Ground state of 3 logarithmic charges on the interval (−1, 1) beside 3 fixed charges

3 classical unit charges move on the interval (−1, 1), with the pair energy −ln|x − x′|. Each also has the energy U(x) = −3 ln|x + 1| − (3/2) ln|x| − 5 ln|x − 1|, from a charge 3 fixed at −1, a charge 3/2 fixed at 0 and a charge 5 fixed at 1. Find the lowest energy E₀, and how many charges lie on each side of 0.

Bounds, including the cost of any other n, are rounded outwards (lower ones down, upper ones up). Gaps come from the printed bounds.

With the order fixed, and the number n of charges left of 0, every term is convex, so the energy lies above its tangent plane and a stationary point is that sector's minimum. Following Stieltjes, let y = Π(x − x_i). The force on x_i from the other mobile charges is y″/(2y′), and must equal U′ = −3/(x + 1) − (3/2)/x − 5/(x − 1). So (x³ − x)y″ + (19x² + 4x − 3)y′ vanishes at all 3 zeros of y, and is a multiple of y. The leading power fixes the factor as 63x + λ, with λ still free.

Moving 63xy to the left leaves a tridiagonal eigenvalue problem for λ:
1 ↦ −63x
x ↦ −44x² + 4x − 3
x² ↦ −23x³ + 8x² − 8x
x³ ↦ 12x³ − 15x²
The leading minors of λ minus this matrix, by the three-term recursion, are
λ
λ² − 4λ − 189
λ³ − 12λ² − 509λ + 1512
λ⁴ − 24λ³ − 710λ² + 9000λ + 47061

The last has 4 real roots. Each gives a y with a different n, as isolating its zeros in interval arithmetic shows, so every sector is covered. Σx and E use the unrounded zeros.
λ | Σx | zeros | n | E, at least
−22.127 | −1.484 | −0.734, −0.501, −0.249 | 3 | 8.1674
−4.112 | −0.701 | −0.687, −0.403, 0.39 | 2 | 6.963222
14.453 | 0.107 | −0.609, 0.226, 0.489 | 1 | 8.7415
35.786 | 1.034 | 0.14, 0.334, 0.561 | 0 | 13.7580
Each sector attains its E, so 6.963222 ≤ E₀ ≤ 6.963223, with n = 2. Any other n costs at least 1.2 more. For n = 2, y ≈ x³ + 0.7005x² − 0.1481x − 0.1080.

Cluster bounds, for comparison. Averaging over all subsets of m charges, E is 6/(m(m − 1)) times the mean energy of a subset in the weaker field tU, with t = (m − 1)/2. The same equation gives a subset's minimum. The last column is the gap per pair, relative to the unit coupling.
m | t | best positions | minimum | factor | lower bound | gap
2 | 1/2 | −0.606, 0.383 | 2.04008 | 3 | 6.120 | 28%